Certified correlations of the spin-3/2 Heisenberg bond-alternating chain

Each cell n ∈ ℤ has spins aₙ and bₙ of length 3/2 (ħ = 1), and

H = Σₙ [aₙ·bₙ + 0.75 bₙ·aₙ₊₁].

Bound the mean of O = (bₙ·aₙ₊₁)², averaged over n, in every ground state, and then other correlations.

Bounds are rounded outwards (lower ones down, upper ones up). Widths come from the printed bounds.

The spectrum of O runs from 0.5625 to 14.0625. A matrix-product state of bond dimension χ = 48 has energy at most U = −4.9785 per cell. A ground state of H is a trial state for H + tΣₙO, so if that operator's energy is at least L(t), then t⟨O⟩ ≥ L(t) − U.

For t = 0.25, that operator is the sum of the translates of

K = a₁·b₁ + 0.75 b₁·a₂ + 0.25 (b₁·a₂)².

The lowest sectors of K begin at −(131 + 8√73)/64 ≈ −3.115 for total spin ½, −3.525 for 3/2 and −2.249 for 5/2. So ⟨O⟩ ≥ (−3.525 + 4.9785)/0.25 ≥ 5.814.

For t = −0.25, take

K = a₁·b₁ + 0.75 b₁·a₂ − 0.25 (b₁·a₂)².

The lowest sectors of K begin at −5.498 for total spin ½, −7.8892 for 3/2 and −4.317 for 5/2. So ⟨O⟩ ≤ (−7.890 + 4.9785)/(−0.25) ≤ 11.646.

Averaged over translations, any state's density matrix on the consecutive sites a₁, b₁, a₂, b₂, a₃, b₃ (written a₁…b₃) has equal marginals on its first and last four spins. Minimizing the energy over all such matrices, at round values of t picked with hindsight from the optimization below, gives:

t | L(t) | ⟨O⟩
−0.5 | −10.621 | ≤ 11.285
−0.2 | −7.0531 | ≤ 10.373
−0.1 | −6.0172 | ≤ 10.387
0.05 | −4.6853 | ≥ 5.864
0.1 | −4.3128 | ≥ 6.657
0.2 | −3.6760 | ≥ 6.512

With t optimized for each side, and shown rounded, the interval closes as follows. Each row rests on separate certificates, which are not printed. Widths are fractions of the operator's spectral range.

best cluster tried of each length, by L(0) | L(0) | best t (lower, upper) | ⟨O⟩ | width | time
a₁b₁a₂ | −5.269 | 0.1789, −0.2659 | 5.998 to 11.640 | 42% | 0.04 s
a₁…b₂ | −5.269 | 0.1789, −0.2659 | 5.998 to 11.640 | 42% | 0.4 s
a₁…a₃ | −5.095 | 0.1252, −0.1424 | 6.704 to 10.293 | 27% | 0.3 s
a₁…b₃ | −5.095 | 0.1259, −0.1424 | 6.705 to 10.293 | 27% | 1 s

Without any U, a₁…b₃ allows 0.5625 to 14.0625; with U = −3.937 (χ = 1), 2.918 to 13.264; with U = −4.767 (χ = 2), 5.455 to 11.353; with U = −4.919 (χ = 4), 6.284 to 10.662.

The same method bounds other means. The last two columns, from the density matrix that gives L(0) and from the trial state, are uncertified.

operator | spectral range | proved on a₁…b₃ | width | at L(0) | trial state
aₙ·bₙ | 6 | −3.366 to −2.648 | 12% | −3.063 | −3.031
bₙ·aₙ₊₁ | 6 | −3.107 to −2.151 | 16% | −2.709 | −2.597
(aₙ·bₙ)² | 13.5 | 8.239 to 11.669 | 25% | 10.053 | 9.865
(bₙ·aₙ₊₁)² | 13.5 | 6.705 to 10.293 | 27% | 8.558 | 8.099
aₙ·aₙ₊₁ | 6 | 1.597 to 2.220 | 10% | 2.010 | 1.829
aₙ·bₙ₊₁ | 6 | −2.523 to −1.273 | 21% | −1.998 | −1.618
bₙ·aₙ₊₂ | 6 | −2.523 to −1.152 | 23% | −1.998 | −1.469
aₙ·aₙ₊₂ | 6 | 0.953 to 2.220 | 21% | 2.010 | 1.269

These averages over n have consequences. The spins aₙ and bₙ are entangled for at least some n, as −2.648 < −2.25, the limit for separable states.